Ground-state bootstrap of two coupled Kerr oscillators and one linear mode with two-photon driving

Bosonic modes a, b and c have, with no cut-off on the number of quanta,
  H = a†²a² − a†a + 0.5(a†² + a²) + b†²b² − b†b + 0.5(b†² + b²) + 4c†c − 0.5(a†²b + b†a²) − 0.5(b†²c + c†b²).
Bound its lowest eigenvalue E₀ on both sides.

Bounds, including derived ones, are rounded outwards (lower ones down, upper ones up). Widths and growth factors come from the printed numbers.

Means are taken in a ground state, averaged over a → −a and complex conjugation, so they are real. The equations of motion are
  [a, H] = 2a†a² − a†b + a† − a
  [b, H] = 2b†b² − 0.5a² − b†c + b† − b
  [c, H] = −0.5b² + 4c
Stationarity, ⟨[O, H]⟩ = 0, gives
  O = b: 2⟨b†b²⟩ − 0.5⟨a²⟩ − ⟨c†b⟩ = 0
  O = c: −0.5⟨b²⟩ + 4⟨c⟩ = 0
  O = a²: 4⟨a†a³⟩ − 2⟨a†ab⟩ + 2⟨a†a⟩ − ⟨b⟩ + 1 = 0
  O = b²: 4⟨b†b³⟩ − ⟨a²b⟩ − 2⟨b†bc⟩ + 2⟨b†b⟩ − ⟨c⟩ + 1 = 0
  O = c²: −⟨b²c⟩ + 8⟨c²⟩ = 0
No operator lowers the ground energy, so ⟨O†[H, O]⟩ ≥ 0:
  O = a: −2⟨a†²a²⟩ + ⟨b†a²⟩ − ⟨a²⟩ + ⟨a†a⟩ ≥ 0
  O = a†: 2⟨a†²a²⟩ − ⟨b†a²⟩ + ⟨a²⟩ + 3⟨a†a⟩ − 1 ≥ 0
  O = b: −2⟨b†²b²⟩ + 0.5⟨b†a²⟩ + ⟨c†b²⟩ − ⟨b²⟩ + ⟨b†b⟩ ≥ 0
  O = b†: 2⟨b†²b²⟩ − 0.5⟨b†a²⟩ − ⟨c†b²⟩ + ⟨b²⟩ + 3⟨b†b⟩ − 1 ≥ 0
  O = a†a: 2⟨b†a²⟩ − 2⟨a²⟩ ≥ 0
  O = a†b: 2⟨a†²b†a²b⟩ − 2⟨a†b†²ab²⟩ + 0.5⟨a†b†a³⟩ − ⟨b†²a²b⟩ + ⟨a†c†ab²⟩ + ⟨b†a²b⟩ − ⟨a†ab²⟩ + 4⟨a†b†ab⟩ − 2⟨b†²b²⟩ + 0.5⟨b†a²⟩ + ⟨c†b²⟩ − ⟨b²⟩ ≥ 0

For a short certificate, H equals −4.2 + v†Gv, where the positive pivots of G's Gaussian elimination show that it is a sum of squares:
  v = (b², a², c, b†b, a†a, b, b†, 1), G = [0.466, 0, −0.5, 0, 0, 0.133, 0, 0.491; 0, 0.66, 0, 0, 0, −0.5, 0, 0.5; −0.5, 0, 4, 0, 0, 0, 0, 0; 0, 0, 0, 0.534, 0, −0.0976, −0.0354, −0.994; 0, 0, 0, 0, 0.34, 0, 0, −0.67; 0.133, −0.5, 0, −0.0976, 0, 0.44745, 0.009, −0.032; 0, 0, 0, −0.0354, 0, 0.009, 0.00655, 0.0674; 0.491, 0.5, 0, −0.994, −0.67, −0.032, 0.0674, 4.19345], pivots ≈ 0.47, 0.66, 3.5, 0.53, 0.34, 0.0070, 0.0033, 0.045
So E₀ ≥ −4.2.

By themselves, squares O†O with O above weight 2 add nothing, since their leading terms can't cancel. They count in the rows that impose both ⟨O†O⟩ ≥ 0 and ⟨O†[H, O]⟩ ≥ 0. The weights are 1 for a and b and 2 for c. The table has the least and greatest ⟨H⟩ that the constraints allow, for all O up to a weight, from exactly checked semidefinite duals. The width between them is relative to 0.621, the best upper bound's gain over the best coherent state, whose energy is about −2.683.

constraints | free moments | lower | upper | width | seconds
squares only | 32 | −3.697 | none | — | 0.04
both, weight 2 | 43 | −3.697 | −0.904 | 4.5 | 0.1
both, weight 3 | 154 | −3.387 | −2.645 | 1.2 | 3
both, weight 4 | 380 | −3.304159 | −3.214 | 0.15 | 75

A trial state with 18 oscillator states a mode gives E₀ ≤ −3.304147. With constraints left out at weight 3, each bound's distance from the opposite end of the best interval, [−3.304159, −3.304147], grows by the factor in brackets:

restriction | lower | upper
O above weight 2 only annihilates | −3.673 (×4.5) | −1.538 (×2.7)
O above weight 2 has at most one creation operator | −3.490 (×2.2) | −2.397 (×1.4)
no O above weight 2 mixes modes | −3.695 (×4.7) | −1.403 (×2.9)
⟨O†[H, O]⟩ ≥ 0 only to weight 2, stationarity kept | −3.453 (×1.8) | −1.837 (×2.2)
⟨O†O⟩ only to weight 2 | −3.697 (×4.7) | −1.570 (×2.6)

With ⟨H⟩ at most the trial state's energy, the constraints bound other means, beside uncertified values.

mean of | certified at weight 3 | an optimum with squares only
a†a | [1.39, 1.68] | 1.81
b†b | [1.28, 1.53] | 1.55
c†c | [0.0119, 0.0195] | 0.018
a†²a² | [1.25, 1.83] | 1.73
a†² + a² | [−2.06, −1.60] | −1.65
a†b†ab | [1.73, 2.34] | 2.78

The best coherent state, rounded to a = 0.4 + 1.1i, b = −0.2 + 1.1i and c = −0.2 − 0.1i, gives E₀ ≤ −2.656. On the Fock states |1, 1, 0⟩, |1, 2, 0⟩, |1, 3, 0⟩, |3, 0, 0⟩, |3, 1, 0⟩,
  H = [−2, 0, 0.5√6, −0.5√6, 0.5√6; 0, −1, 0, 0, −√3; 0.5√6, 0, 2, 0, 0; −0.5√6, 0, 0, 3, 0; 0.5√6, −√3, 0, 0, 2],
and the vector (1, −0.31, −0.25, 0.2, −0.35) gives E₀ ≤ −2.98. The ratio ⟨a†²a²⟩/⟨a†a⟩² is in [0.44, 0.95], so the number distribution is narrower than Poisson's.